A spin-1 Coulomb problem with Rashba coupling, in a Zeeman field

In effective atomic units, H = ½p² + ½(S_xp_y − S_yp_x) − 0.1S_z − 1/r, with spin-1 matrices S. Enclose E, the lowest level with J_z = L_z + S_z = 1, in the 2D continuum.

Bounds, including intermediate ones, are rounded outwards (lower ones down, upper ones up), and each ε up to which W ≥ 0 is proved is rounded down. Gaps and percentages come from the printed numbers.

Without the attraction, H₀ has the lowest band ½p² − √((½p_y)² + (½p_x)² + 0.1²). At its minimum the spin makes an angle with the field whose cosine is 0.4, and the energy is E₀ = −0.5²/2 − 0.1²/0.5 = −0.145.

Absorbing the coupling into a matrix gauge field costs at most (0.25 + 0.25)/2, so the diamagnetic inequality gives E ≥ −2 − 0.25 − 0.1 = −2.35. Giving 0.4p² to the attraction puts its lowest level in this sector, n = 1/2, at −2/0.8. Then the band of H₀ − 0.4p² starts at −0.5²/0.4 − 0.2·0.1²/0.5 = −0.629. Together, E ≥ −3.129. From above, the trial function e^(−λr) with n, m, spin = 1/2, 0, +1 has ⟨H⟩ = 0.5λ² − 2λ − 0.1, and λ = 2 gives E ≤ −2.1.

To prove E ≥ ε, show that H − ε has no negative eigenvalue. For a share t of the kinetic energy, write H − ε = [t(p² + λ²)/2 − 1/r] + W. The bracket is diagonal in the Sturmians, which are Coulomb functions with the common exponent λ and ⟨1/r⟩ = 1. Its entries are tλn − 1, with n = radial nodes + |m| + ½, so only the first few are negative. If W ≥ 0, then W ≥ WP(PWP)⁻¹PW for any projector P (Aronszajn), and with P on a few Sturmians that leaves a finite matrix. For one function φ, with w = ⟨s, Wφ⟩ on each Sturmian s, the determinant changes sign, so that one negative eigenvalue is lifted, if ⟨φ, Wφ⟩ + Σw²/(tλn − 1) < 0. Sturmians left out of a table have w = 0.

Take t = 0.73, λ = 2.2 and ε = −2.254. Then the band of H₀ − 0.365p² starts at −0.5²/0.54 − 0.27·0.1²/0.5 ≥ −0.46837. That is at least ε + tλ²/2 = −0.4874, so W ≥ 0. For the single Sturmian φ with n, m, spin = 1/2, 0, +1,
  Wφ = [0.297/r − 0.166 + ½(S_xp_y − S_yp_x) − 0.1S_z]φ.
The table has each operator's element between s and φ at λ = 1. By scaling, w is their sum with the weights −0.166/2.2 ≈ −0.075455, 0.5 and −0.1/2.2 ≈ −0.045455, plus 0.297 for s = φ.
s (n, m, spin) | overlap | S_xp_y − S_yp_x | S_z | w | tλn − 1 | w²/(tλn − 1)
1/2, 0, +1 | 1/2 | 0 | 1/2 | 0.23655 | −0.197 | −0.28404
3/2, 0, +1 | −1/2 | 0 | −1/2 | 0.060455 | 1.409 | 0.0025939
3/2, 1, 0 | 0 | 1/2 | 0 | 0.25000 | 1.409 | 0.044358
The last column and ⟨φ, Wφ⟩ = 0.23655 add up to −5.4e-4 < 0. That lifts the bracket's only negative entry, so E ≥ −2.254.

A mixture φ = Σ c·s does better, at t = 0.79, λ = 2 and ε = −2.23. Then the band of H₀ − 0.395p² starts at −0.5²/0.42 − 0.21·0.1²/0.5 ≥ −0.59944. That covers ε + tλ²/2 = −0.65. With ⟨X⟩ for ⟨s, Xφ⟩ at λ = 2,
  w = ⟨s, Wφ⟩ = 0.42·n·c + 0.23⟨1⟩ + 0.5⟨S_xp_y − S_yp_x⟩ − 0.1⟨S_z⟩.
s (n, m, spin) | c | ⟨1⟩ | ⟨S_xp_y − S_yp_x⟩ | ⟨S_z⟩ | w | tλn − 1 | w²/(tλn − 1)
1/2, 0, +1 | 8 | 2.000 | −0.5000 | 2.000 | 1.690 | −0.21 | −13.60
3/2, 0, +1 | 0 | −2.000 | 0 | −2.000 | −0.2600 | 1.37 | 0.049
3/2, 1, 0 | −1 | −0.7500 | 4.000 | 0 | 1.198 | 1.37 | 1.048
5/2, 0, +1 | 0 | 0 | 0.5000 | 0 | 0.2500 | 2.95 | 0.021
5/2, 1, 0 | 0 | 0.4330 | 0 | 0 | 0.09959 | 2.95 | 0.0034
5/2, 2, −1 | 0 | 0 | −1.2247 | 0 | −0.6124 | 2.95 | 0.1271
Here Σ cw = 12.32 and the last column sums to −12.35. Their total is negative, so E ≥ −2.23.

Now P takes all Sturmians with n ≤ N. The upper bound is Rayleigh–Ritz's in the same shells, with its own λ, and both are checked in interval arithmetic.
N | functions | λ | t | lower | upper | gap/binding | seconds, given λ
1/2 | 1 | 2.1 | 0.77 | −2.250 | −2.10 | 0.072 | 0.009
3/2 | 3 | 2.1 | 0.764 | −2.22369 | −2.2174 | 0.0030 | 0.01
5/2 | 6 | 2.1 | 0.764 | −2.2230869 | −2.223030 | 2.7e-5 | 0.01
9/2 | 12 | 2.1 | 0.76 | −2.223079055 | −2.223079036 | 9.1e-9 | 0.009
The binding energy obeys 2.078079036 ≤ E₀ − E ≤ 2.078079055, and relative gaps use its lower end. The earlier lower bounds fall short of the best upper one by 6.1% (diamagnetic inequality), 44% (shared kinetic energy), 1.5% (one-function projection) and 0.33% (mixture).

Perturbation theory from −2 adds −0.1 at first order, and −0.125 (|m| = 1) at second order. Its total, −2.22500, is below the best lower bound by 0.092% of the binding energy.

At N = 5/2 and λ = 2.1, a small t leaves more Sturmians with tλn < 1, and a large t makes W ≥ 0 fail sooner:
t | 1/(tλ) | W ≥ 0 is proved up to ε = | lower
0.08 | 5.95 | −0.331 | none found
0.2 | 2.38 | −0.614 | −2.22367
0.4 | 1.19 | −1.103 | −2.22319
0.764 | 0.623 | −2.220 | −2.2230869
0.88 | 0.541 | −2.985 | −2.985

The best Ritz function's moments (uncertified), with the first trial's in brackets, are ⟨1/r⟩ ≈ 4.00 (4.00), ⟨r⟩ ≈ 0.499 (0.500), ⟨S_xp_y − S_yp_x⟩ ≈ −0.502 (0) and ⟨S_z⟩ ≈ 0.956 (1.00). The weights of abs(m) = 0, 1 and 2 are 0.9569, 0.0417 and 0.0014.

Other levels, bounded the same way:
sector | level | lower | upper | level − E ≥ | ≤
J_z = 0 | 1 | −2.2402 | −2.2401 | −0.0172 | −0.0170
J_z = 2 | 1 | −0.4957 | −0.4956 | 1.7273 | 1.7275
J_z = −1 | 1 | −2.0329 | −2.0328 | 0.1901 | 0.1903

The sector's lowest level of H + gS_z is concave in g, and its slope is the mean ⟨S_z⟩. So the chords between lower bounds at ±g and E ≤ −2.223079036 enclose that mean.
g | lower at g | lower at −g | mean ≥ | ≤
0.03 | −2.194429130 | −2.251763144 | 0.9549 | 0.9562
0.003 | −2.220212500 | −2.225945951 | 0.95551 | 0.95564
0.0003 | −2.222792384 | −2.223365729 | 0.95550 | 0.95565